Ground-state bootstrap of coupled anharmonic modes

On the whole of ℝ³, with ħ = 1, H = ½(p_x² + p_y² + p_z²) + V and
  V = 0.5x² + 0.1x⁴ + 0.5y² + 0.5y⁴ + z⁴ − 0.5xy² + 2xz − 0.5yz.
Bound the ground energy E₀ on both sides.

Bounds, including derived ones, are rounded outwards (lower ones down, upper ones up). Widths, growth factors and percentages come from the printed numbers, and keep two significant digits.

The partial derivatives of V are
  V_x = 0.4x³ − 0.5y² + x + 2z
  V_y = 2y³ − xy + y − 0.5z
  V_z = 4z³ + 2x − 0.5y
Stationarity, ⟨[H, O]⟩ = 0, gives
  O = xp_x: ⟨p_x²⟩ = 0.4⟨x⁴⟩ − 0.5⟨xy²⟩ + ⟨x²⟩ + 2⟨xz⟩
  O = yp_y: ⟨p_y²⟩ = 2⟨y⁴⟩ − ⟨xy²⟩ + ⟨y²⟩ − 0.5⟨yz⟩
  O = zp_z: ⟨p_z²⟩ = 4⟨z⁴⟩ + 2⟨xz⟩ − 0.5⟨yz⟩
  O = p_x: 0.4⟨x³⟩ − 0.5⟨y²⟩ + ⟨x⟩ + 2⟨z⟩ = 0
  O = p_y: 2⟨y³⟩ − ⟨xy⟩ + ⟨y⟩ − 0.5⟨z⟩ = 0
So E₀ = ⟨ε⟩, with ε = 0.3x⁴ + 1.5y⁴ + 3z⁴ − 1.25xy² + x² + 4xz + y² − yz.

Every state has ⟨O†O⟩ ≥ 0, and the ground state also has ⟨O†[H, O]⟩ ≥ 0, as O cannot lower its energy. For O = ∂_x + W, with a polynomial W, these are ⟨P⟩ ≥ 0 and ⟨N⟩ ≥ 0, where
  P = xV_x + W² − W_x, N = ½V_xx − 2WV_x + 0.5|∇W|², and likewise in the other variables.

From below:
  O = ∂_x + 0.9x + 0.8z + 0.1x² − 0.8y² + 0.2z²: P₁ = 0.41x⁴ − 0.16x²y² + 0.04x²z² + 0.64y⁴ − 0.32y²z² + 0.04z⁴ + 0.18x³ + 0.16x²z − 1.94xy² + 0.36xz² − 1.28y²z + 0.32z³ + 1.81x² + 3.44xz + 0.64z² − 0.2x − 0.9
  O = ∂_y + 0.1x + 1.3y − 0.2z − 0.1xy: P₂ = 0.01x²y² + 2y⁴ − 0.02x²y − 1.26xy² + 0.04xyz + 0.01x² + 0.26xy − 0.04xz + 2.69y² − 1.02yz + 0.04z² + 0.1x − 1.3
  O = ∂_z − 0.1 + 0.8x − 0.2y + 1.5z + 0.4y² − 0.2z²: P₃ = 0.16y⁴ − 0.16y²z² + 4.04z⁴ + 0.64xy² − 0.32xz² − 0.16y³ + 1.2y²z + 0.08yz² − 0.6z³ + 0.64x² − 0.32xy + 4.4xz − 0.04y² − 1.1yz + 2.29z² − 0.16x + 0.04y + 0.1z − 1.49
  ε − 0.5P₁ − 0.5P₂ − 0.5P₃ = 0.095x⁴ + 0.075x²y² − 0.02x²z² + 0.1y⁴ + 0.24y²z² + 0.96z⁴ − 0.09x³ + 0.01x²y − 0.08x²z + 0.03xy² − 0.02xyz − 0.02xz² + 0.08y³ + 0.04y²z − 0.04yz² + 0.14z³ − 0.23x² + 0.03xy + 0.1xz − 0.325y² + 0.06yz − 1.485z² + 0.13x − 0.02y − 0.05z + 1.845
This equals 0.9 + vᵀGv, where the positive pivots of G's Gaussian elimination show that it is a sum of squares:
  v = (z², yz, y², x², z, y, x, 1), G = [0.96, 0, 0.102, −0.01, 0.07, −0.018, −0.01, −0.781; 0, 0.036, 0, 0, −0.002, −0.0135, −0.01, 0.006; 0.102, 0, 0.1, 0.0375, 0.0335, 0.04, 0.015, −0.184; −0.01, 0, 0.0375, 0.095, −0.04, 0.005, −0.045, −0.145; 0.07, −0.002, 0.0335, −0.04, 0.077, 0.024, 0.05, −0.025; −0.018, −0.0135, 0.04, 0.005, 0.024, 0.043, 0.015, −0.01; −0.01, −0.01, 0.015, −0.045, 0.05, 0.015, 0.06, 0.065; −0.781, 0.006, −0.184, −0.145, −0.025, −0.01, 0.065, 0.945], pivots ≈ 0.96, 0.036, 0.089, 0.078, 0.032, 0.015, 0.012, 0.026
Hence E₀ ≥ 0.9.

From above:
  O = ∂_x + 1.61x − 0.008y + 0.363z: N₄ = −1.288x⁴ + 0.0064x³y − 0.2904x³z + 1.61xy² − 0.008y³ + 0.363y²z − 2.62x² + 0.016xy − 7.166xz + 0.032yz − 1.452z² + 1.8619665
  O = ∂_y − 0.008x + 2.1y − 0.08z: N₅ = 0.032xy³ − 8.4y⁴ + 0.32y³z − 0.016x²y + 4.2xy² − 0.16xyz + 0.016xy − 0.008xz − 1.2y² + 2.26yz − 0.08z² − 0.5x + 2.708232
  O = ∂_z + 0.363x − 0.08y + 3.13z: N₆ = −2.904xz³ + 0.64yz³ − 25.04z⁴ − 1.452x² + 0.683xy − 12.52xz − 0.08y² + 3.13yz + 6z² + 4.9675345
  −ε − 0.3N₄ − 0.25N₅ − 0.15N₆ − 0.02V_x + 0.02V_y = 0.0864x⁴ − 0.00192x³y + 0.08712x³z − 0.008xy³ + 0.4356xz³ + 0.6y⁴ − 0.08y³z − 0.096yz³ + 0.756z⁴ − 0.008x³ + 0.004x²y − 0.283xy² + 0.04xyz + 0.0424y³ − 0.1089y²z + 0.0038x² − 0.13125xy + 0.0298xz − 0.678y² − 0.0441yz − 0.4444z² + 0.105x + 0.02y − 0.05z − 1.980778125
This is −2.5 plus a sum of squares, whose exact Gram matrix has size 10.
Hence E₀ ≤ 2.5.

Give weight 1 to x, y and z and weight 2 to each momentum. Both conditions, for all O up to a total weight, and stationarity, for products of two such O, form a semidefinite program in the moments. Its least and greatest ⟨H⟩ bound E₀, and its duals are checked exactly. The width between the bounds is relative to the zero-point energy, E₀ − min V ≈ 2.50.

constraints | free moments | lower | upper | width | seconds
⟨V⟩ with position moments only | 34 | −0.8259 | none | — | 0.03
weight 2, without ⟨O†[H, O]⟩ ≥ 0 | 28 | 1.03 | none | — | 0.04
weight 2 (13 operators) | 46 | 1.03 | 2.23 | 0.48 | 0.09
weight 3 (32 operators) | 134 | 1.665 | 1.80 | 0.054 | 2
weight 4 (71 operators) | 263 | 1.67753 | 1.6804 | 0.0011 | 28

Trial states give E₀ ≤ 1.87 (Hartree product) and E₀ ≤ 1.67769 (24 oscillator states a variable). The bootstrap's upper bound passes the first at weight 3.

With constraints left out at weight 3, each bound's distance from the opposite end of the best interval, [1.67753, 1.67769], grows by the factor in brackets:

restriction | lower | upper
momenta appear in no product | 1.656 (×1.7) | 2.14 (×3.8)
⟨O†O⟩ only without momenta | 0.34 (×110) | 2.09 (×3.4)
⟨O†O⟩ only to weight 2 | 1.07 (×48) | 2.22 (×4.4)
no O of weight 3 acts on y | 1.54 (×11) | 2.01 (×2.7)
no O of weight 3 acts on z | 1.31 (×29) | 1.95 (×2.2)

The same constraints bound other means. The further columns are uncertified.

mean of | certified at weight 3 | a loose optimum at weight 2, without ⟨O†[H, O]⟩ ≥ 0 | Hartree product state
x | [0.10, 0.50] | 0.11 | 0.58
y | [−0.094, −0.011] | −0.064 | −0.083
z | [−0.32, −0.02] | −0.029 | −0.37
x² | [0.63, 0.88] | 1.30 | 0.71
y² | [0.315, 0.353] | 0.44 | 0.34
z² | [0.36, 0.48] | 0.76 | 0.39
xy | [−0.109, −0.034] | −0.23 | −0.048
yz | [0.036, 0.087] | 0.18 | 0.030
xz | [−0.42, −0.24] | −0.74 | −0.21

The covariance of x and y is in [−0.11, 0.02], which leaves its sign open. A Gaussian with variances 0.38, 0.32 and 0.25, centred at (0.51, −0.06, −0.31), gives E₀ ≤ 1.901, above the best upper bound by 8.9% of the zero-point energy. The harmonic approximation min V + ½Σω, with min V ≈ −0.826 and ω ≈ 1.26, 1.78, 3.17, gives 2.279, which is provably too high.